Young-diagram inequalities for an SU(4) strip with three sites, one square and four pentagons per cell

For each n ∈ ℤ, the sites aₙ, bₙ and cₙ have four states (colours), P swaps two sites, and

H = Σₙ [P(aₙ, bₙ) + P(aₙ, cₙ) + P(cₙ, bₙ₊₁) + P(bₙ, aₙ₊₁) + P(cₙ, cₙ₊₁)].

Bound the ground-state energy per cell, e, in exact rationals.

Bounds are rounded outwards (lower ones down, upper ones up), but values after ≈ are rounded to the nearest. The gap and percentages come from the printed bounds.

Averaged over n, let x = ⟨P(aₙ, bₙ)⟩, y = ⟨P(aₙ, cₙ) + P(cₙ, bₙ₊₁)⟩/2, z = ⟨P(bₙ, aₙ₊₁)⟩ and u = ⟨P(cₙ, cₙ₊₁)⟩, so that e = x + 2y + z + u. A block here is two groups of sites, with one coupling inside each and one between them. The sum P(A) of all swaps in a group equals Σ(column − row) over the boxes of its Young diagram, which has at most four rows and is written by row lengths. The swaps across are P(A; B) = P(A ∪ B) − P(A) − P(B), and α⊗β → γ gives the diagrams of A, B and A ∪ B. A block's lowest level, averaged over its images under the lattice's symmetries, is a linear inequality on the means, and a linear program combines these.

Single bonds give x ≥ −1, y ≥ −1, z ≥ −1 and u ≥ −1, so e ≥ −1 − 2 − 1 − 1 = −5. Such blocks of three or four gain nothing without uncoupled pairs.

Blocks of five sites:
- P(c₁, a₂, b₃, c₃; c₂) is least for [211]⊗[1] → [2111], at −5 + 2 = −3, so y + u ≥ −3/2 (the last optimum had −2).
Then e = x + y + (y + u) + z ≥ −1 − 1 − 3/2 − 1 = −9/2 = −4.5. An optimal point is x = −1, y = −1, z = −1, u = −1/2. Such blocks of six gain nothing without uncoupled pairs.

Bring in the uncoupled p = ⟨P(bₙ, cₙ) + P(cₙ, aₙ₊₁)⟩/2, which must cancel in the end:
- 2P(b₁, b₂, c₂; c₁, a₂) − P(c₁, a₂) is least for [111]⊗[2] → [2111], at 2(−5 + 3 − 1) − 1 = −7, tied with [21]⊗[11] → [2111] and [21]⊗[2] → [221], so 2x + 4y + 2z + 2u + p ≥ −7.
- 2P(b₁, c₁; a₁) − P(b₁, c₁) is least for [11]⊗[1] → [111], at 2(−3 + 1) − (−1) = −3, tied with [2]⊗[1] → [21], so 2x + 2y − p ≥ −3.
- 2P(c₁, a₂; c₂) − P(c₁, a₂) is least for [11]⊗[1] → [111], at 2(−3 + 1) − (−1) = −3, tied with [2]⊗[1] → [21], so 2y + 2u − p ≥ −3.
Then e = (1/3)(2x + 4y + 2z + 2u + p) + (1/6)(2x + 2y − p) + (1/6)(2y + 2u − p) + (1/3)z ≥ −7/3 − 1/2 − 1/2 − 1/3 = −11/3 ≈ −3.6667. An optimal point is x = −1, y = −1/3, z = −1, u = −1, p = 1/3.

Bring in the uncoupled q = ⟨P(aₙ, aₙ₊₁) + P(bₙ, bₙ₊₁)⟩/2 and r = ⟨P(bₙ, cₙ₊₁) + P(cₙ, aₙ₊₂)⟩/2, which must cancel in the end:
- P(a₁, b₁, b₂, c₂; c₁, a₂) is least for [211]⊗[2] → [2211], at −5 + 2 − 1 = −4, tied with [22]⊗[11] → [2211], [22]⊗[2] → [222] and [31]⊗[11] → [3111], so x + 3y + z + u + p + q ≥ −4.
- P(c₁, a₂, a₃, c₃; b₂, c₂) is least for [211]⊗[2] → [2211], at −5 + 2 − 1 = −4, tied with [22]⊗[11] → [2211], [22]⊗[2] → [222] and [31]⊗[11] → [3111], so x + 2y + z + 2u + p + r ≥ −4.
- 3P(b₁, b₂, c₂; a₂) − P(b₁, b₂, c₂) is least for [111]⊗[1] → [1111], at 3(−6 + 3) − (−3) = −6, tied with [21]⊗[1] → [211] and [3]⊗[1] → [31], so 3x + 3y + 3z − p − q − r ≥ −6.
Then e = (1/5)(x + 3y + z + u + p + q) + (1/5)(x + 2y + z + 2u + p + r) + (1/5)(3x + 3y + 3z − p − q − r) + (1/5)(2y + 2u − p) ≥ −4/5 − 4/5 − 6/5 − 3/5 = −17/5 = −3.4. An optimal point is x = −2/5, y = −9/10, z = −3/5, u = −3/5, p = 0, q = 3/10, r = 0.

All two-group blocks of up to six among seven consecutive sites (ordered a₁, b₁, c₁, a₂, …), with 12 unknowns, give e ≥ −91/27 ≈ −3.3704 from 9 inequalities, a separate certificate that is not printed. The uncoupled p, q and r were picked with hindsight, by trying subsets of the means in this program's certificate.

From above, take products of antisymmetrized blocks. A swap is −1 inside one, and between blocks its mean is the chance of equal colours. Periods of 1, 2, 3 and 4 cells were searched.
- Single sites, repeated every two cells: give colour 1 to a₁, a₂, colour 2 to b₁, c₁ and colour 3 to b₂, c₂. Then x = 0, y = 0, z = 0 and u = 0, so e ≤ 0.
- Pairs, repeated every two cells: antisymmetrize b₁a₂ in colours {1, 2} and b₂a₃ in colours {3, 4}; give colour 1 to c₁ and colour 3 to c₂. Then x = 0, y = 0, z = −1 and u = 0, so e ≤ −1.
- Up to four sites, repeated every two cells: antisymmetrize a₁b₁ in colours {1, 2} and c₁a₂b₂c₂ in a singlet. Then x = −1, y = (2×1/4 − 2×1)/4 = −3/8, z = 1/4 and u = (−1 + 1/4)/2 = −3/8, so e ≤ −15/8 = −1.875.

Numerically, weighted clusters of 8 sites certify e ≥ −3.227 (0.4 s for the best cluster tried), and a matrix-product state of bond dimension 32 certifies e ≤ −2.556 (6 s). The gap between the rational bounds −91/27 (from all two-group blocks) and −15/8 is 1.50, about 39% of the best upper bound's depth below the infinite-temperature energy of 1.25.

The matrix-product state has x = −0.670, y = −0.540, z = −0.359, u = −0.447, p = −0.040, q = 0.315 and r = 0.294 (uncertified).

With coupling J on the u bonds, e = x + 2y + z + Ju. Leaving out the uncoupled pairs, the inequalities above give:

J | optimal x, y, z, u | e ≥
0 to 2 | −1, −1, −1, −1/2 | −4 − (1/2)J
2 to 4 | −1, −1/2, −1, −1 | −3 − J